Two electrons on a ring with a barrier

Two electrons (ħ = m = 1) move in the continuum on a ring of circumference 16, with −8 ≤ x ≤ 8, in the potential v(x) = 0.5χ[−0.5, 0.5], where χ is 1 on its interval and 0 elsewhere. They have the softened Coulomb repulsion w(r) = 1/√(r² + 0.25) along the chord r = (16/π)|sin(πΔx/16)|. E is the lowest singlet without flux. What does a flux Φ of half a quantum do?

Bounds, including those on w and one-electron levels, are rounded outwards (lower ones down, upper ones up). Gaps come from the printed numbers.

The lowest one-electron levels are:
Φ | orbital | free wavenumber | energy to first order in v | certified at least
0 | 1 | 0 | 0 + 0.031 | 0.013
0 | 2, 3 | ±(1/8)π | 0.077 + 0.031 ± 0.030 | 0.077, 0.125
0 | 4, 5 | ±(1/4)π | 0.308 + 0.031 ± 0.028 | 0.311, 0.367
½ | 1, 2 | ±(1/16)π | 0.019 + 0.031 ± 0.031 | 0.019, 0.054
Dropping w gives E ≥ 2 × 0.013 = 0.026, and w ≥ w(16/π) ≥ 0.195 raises that to 0.221.

A preliminary trial state gives E ≤ 0.31. Bazley's inequality w ≥ P[P(w + c)⁻¹P]⁻¹P − c holds for any projection P and shift c > 0. If P keeps the orbital products with energy under the cutoff 0.31 + c, all others stay at or above 0.31, and a finite matrix gives the bound. For the orbitals (1,1) alone, ⟨w⟩ ≈ 0.519 would become 1/1.964 − 0.15 ≈ 0.359 at c = 0.15. The cutoff 0.46 keeps eleven singlets and gives 0.305. The final trial state's main configurations in the first eight orbitals have these uncertified weights.
orbitals | energy | in that matrix's lowest state | in the final trial state
(1,1) | 2 × 0.013 = 0.026 | 0.6104 | 0.6082
(2,2) | 2 × 0.077 = 0.154 | 0.2442 | 0.2455
(1,3) | 0.013 + 0.125 = 0.138 | 0.1071 | 0.1072
(3,3) | 2 × 0.125 = 0.250 | 0.0372 | 0.0376
(2,4) | 0.077 + 0.311 = 0.388 | 0.0005 | 0.0006
(1,5) | 0.013 + 0.367 = 0.380 | 0.0006 | 0.0006
(3,5) | 0.125 + 0.367 = 0.492 | left out | 0.0003
all others | – | under 0.0005 | under 0.0005

Rayleigh–Ritz gives upper bounds, and gaps are relative to w's effect, 0.280.
c | cutoff | states | lower | upper | gap | time
0.15 | 0.46 | 11 | 0.30547 | 0.30582 | 0.13% | 20 ms
1 | 1.31 | 27 | 0.305547 | 0.305602 | 0.020% | 20 ms
3 | 3.31 | 73 | 0.305563 | 0.305576 | 0.0046% | 30 ms
So 0.305563 ≤ E ≤ 0.305576. The trial state has ⟨w⟩ ≈ 0.226 and largest natural occupations 1.386, 0.492, 0.121, under 0.001.

The same method encloses the other states.
state | bound without w | main orbitals and weight | lower | upper | minus E
lowest triplet at Φ = 0 | 0.090 | (1,2), 96% | 0.3224170 | 0.3224271 | [0.0168410, 0.0168641]
lowest singlet at Φ = ½ | 0.038 | (1,1), 45% | 0.3215150 | 0.3215244 | [0.0159390, 0.0159614]
lowest triplet at Φ = ½ | 0.073 | (1,2), 96% | 0.306599 | 0.306612 | [0.001023, 0.001049]
The flux raises the ground state by between 0.001023 and 0.001049. The ground state is a singlet at Φ = 0 and a triplet at Φ = ½.

Other repulsions give:
w | ground state at Φ = 0 | at Φ = ½ | shift
0.1/√(r² + 0.25) | singlet [0.07157, 0.07158] | singlet [0.08782, 0.08783] | [0.01624, 0.01626]
0.25/√(r² + 0.25) | singlet [0.12183, 0.12184] | triplet [0.13440, 0.13441] | [0.01256, 0.01258]
0.5/√(r² + 0.25) | singlet [0.18842, 0.18843] | triplet [0.19304, 0.19305] | [0.00461, 0.00463]
1.5/√(r² + 0.25) | singlet [0.41683, 0.41685] | triplet [0.41715, 0.41717] | [0.00030, 0.00034]